Second-order bounds on the C5–C6 spin correlation in bromobenzene

Bromobenzene, C₆H₅Br, is the planar ring C(Br)–CH–CH–CH–CH–CH, numbered 1 to 6 in that order, with Br7 on C1. The ring atoms lie on a circle in the yz plane, with z pointing from its centre to C1 and numbers increasing from +z towards +y, and outside bonds are radial. Its bonds, and their symmetric copies, are C1–C2 = 1.40, C2–C3 = 1.40, C3–C4 = 1.40, C1–Br7 = 1.91 and C–H = 1.09 Å. Ĥ is the Coulomb Hamiltonian of 8 π electrons (68 more are frozen) in 7 orbitals: π₁² π₂² π₃² π₄² of Hartree–Fock (RHF) in cc-pVDZ, and the 3 virtual π combinations closest to the STO-3G space. Its rounded integrals define a finite-basis problem, not the continuum one. Energies are in Eh, with totals counted from E(RHF) = −2802.522 Eh. The Fock levels are π₁ −0.528 (24% on C1), π₂ −0.436 (67% on Br7), π₃ −0.350, π₄ −0.333 (26% on C4), π₅ 0.217, π₆ 0.224 and π₇ 0.445. Percentages are uncertified weights of orbitals on atoms and, below, of vectors in excitations i → a of the RHF determinant (only the largest are listed).

ψ is the lowest of 260 ¹A₁ states (in C₂v), and A is the C5–C6 spin correlation, the scalar product of the π spins on the two atoms, averaged over its C₂v images. Operators are projected on these states. Atomic orbitals are the valence STO-3G functions, projected on the active orbitals and Löwdin-orthogonalized. Enclose ⟨A⟩ in ψ with a width quadratic in the error of the trial states φ: the normalized Møller–Plesset wavefunctions through a given order. A sharp floor under the second level may be used. Bounds are rounded outwards. Widths are taken from the printed bounds; other table entries, intermediate steps and diagnostics use unrounded values.

As exceptions, shares of the width and ratios quoted in the text come from the printed numbers. The bound s on the sine of φ's angle to ψ is rounded up.

On the ¹A₁ states, verified factorizations give A₋ = −0.75 ≤ A ≤ A₊ = 0.25. The second ¹A₁ level (21% π₁ → π₅), rounded down, is β = 0.306. A verified Cholesky factorization of Ĥ − β plus a rank-one term proves that only ψ lies below it (this step needs the whole matrix, and is not timed below). Let E and a be the means in φ, r = (Ĥ − E)φ, σ = ‖r‖ and f = (A − a)φ. By Temple and Eckart, the sine of φ's angle to ψ is at most s = σ/√(σ² + (β − E)²).

For x ⊥ φ, subtracting [Ĥ, |x⟩⟨φ| − |φ⟩⟨x|] from A leaves ⟨A⟩ unchanged since ψ is an eigenstate (the hypervirial theorem). In φ, the mean becomes a′ = a − 2⟨r, x⟩ and the spread ρ = ‖f − Kx‖, where K is Ĥ − E projected off φ. Splitting ψ along and across φ then puts ⟨A⟩ between a′ ∓ 2sρ + s²(A∓ − a′ ∓ 2σ‖x‖), and solving Kx ≈ f removes the term linear in s.

Order 4 has E = −0.0667 and σ = 0.01838, so s = 0.01838/√(0.01838² + 0.3727²) ≈ 0.0493. It has a = −0.23810, ‖f‖ = 0.2554 and ⟨r, f⟩ = 0.00199. On f, K has mean 0.61549 and root mean square 0.66805, so the best multiple is x = (0.61549/0.66805²) f = 1.38 f, with ρ = 0.2554×√(1 − (0.61549/0.66805)²) ≈ 0.0993. With x minimizing ρ among m vectors f, Kf, …:
m | ms | ρ | ‖x‖ | a′ | 2sρ | lower | upper
0 | – | 0.255 | 0 | −0.23810 | 0.0252 | −0.265 | −0.211
1 | 0.4 | 0.0993 | 0.352 | −0.24359 | 0.00979 | −0.255 | −0.232
2 | 2 | 0.0368 | 0.478 | −0.24486 | 0.00363 | −0.2498 | −0.2399
4 | 4 | 0.00828 | 0.513 | −0.24473 | 0.000816 | −0.2469 | −0.2426
8 | 5 | 0.000364 | 0.517 | −0.24454 | 3.59×10⁻⁵ | −0.2459 | −0.2432
16 | 7 | 1.17×10⁻⁶ | 0.517 | −0.24453 | 1.15×10⁻⁷ | −0.2459 | −0.2432

At m = 8 the bounds are −0.24454 − 3.59×10⁻⁵ − 0.00243×(0.505 + 0.019) and −0.24454 + 3.59×10⁻⁵ + 0.00243×(0.495 + 0.019). The two terms in ρ are then 2.7% of the width, against 93% at m = 0. The last x is 18% π₁ → π₅, 16% π₄ → π₇ and 9.7% π₁ π₃ → π₆ π₇, and its largest contributions to a′ − a are −0.00096 (π₃² → π₆²), −0.00096 (π₁ π₃ → π₆ π₇) and −0.00086 (π₄² → π₅²).

Diagonalization gives −0.244589, from which these errors are counted. Each row uses the first m within 15% of its best width, and the last column divides its width by 0.0770, the distance from RHF's −0.1676 to the uncertified true −0.2446 (A₋ or A₊ marks a bound no better than that):
φ | dimension | σ | s | error of a | of the last a′ | width at m = 0 | m used | lower | upper | relative width
RHF | 1 | 0.226 | 0.595 | 0.077 | −0.0040 | 0.90 | 4 | −0.53 | 0.03 | 7.3
order 1 | 51 | 0.0995 | 0.268 | 0.041 | 0.00094 | 0.35 | 4 | −0.294 | −0.196 | 1.3
order 2 | 222 | 0.0559 | 0.151 | 0.023 | 0.00047 | 0.18 | 8 | −0.257 | −0.231 | 0.34
order 3 | 260 | 0.0324 | 0.0869 | 0.012 | 0.00018 | 0.097 | 8 | −0.2486 | −0.2403 | 0.11
order 4 | 260 | 0.0184 | 0.0493 | 0.0065 | 6.2×10⁻⁵ | 0.054 | 8 | −0.2459 | −0.2432 | 0.035
order 6 | 260 | 0.00542 | 0.0146 | 0.0015 | 5.1×10⁻⁶ | 0.016 | 8 | −0.24471 | −0.24447 | 0.0031
order 8 | 260 | 0.00136 | 0.00366 | 0.00023 | 2.1×10⁻⁷ | 0.0039 | 16 | −0.244596 | −0.244582 | 0.00018

From order 1 to order 8, s falls 73-fold, the plain width 90-fold and the corrected one 7000-fold. The RHF value, −0.1676212, is first excluded by order 1, and order 8 proves that correlation in this space lowers ⟨A⟩ by 0.076960 to 0.076975. ⟨A⟩ is negative, as order 1 is the first to prove.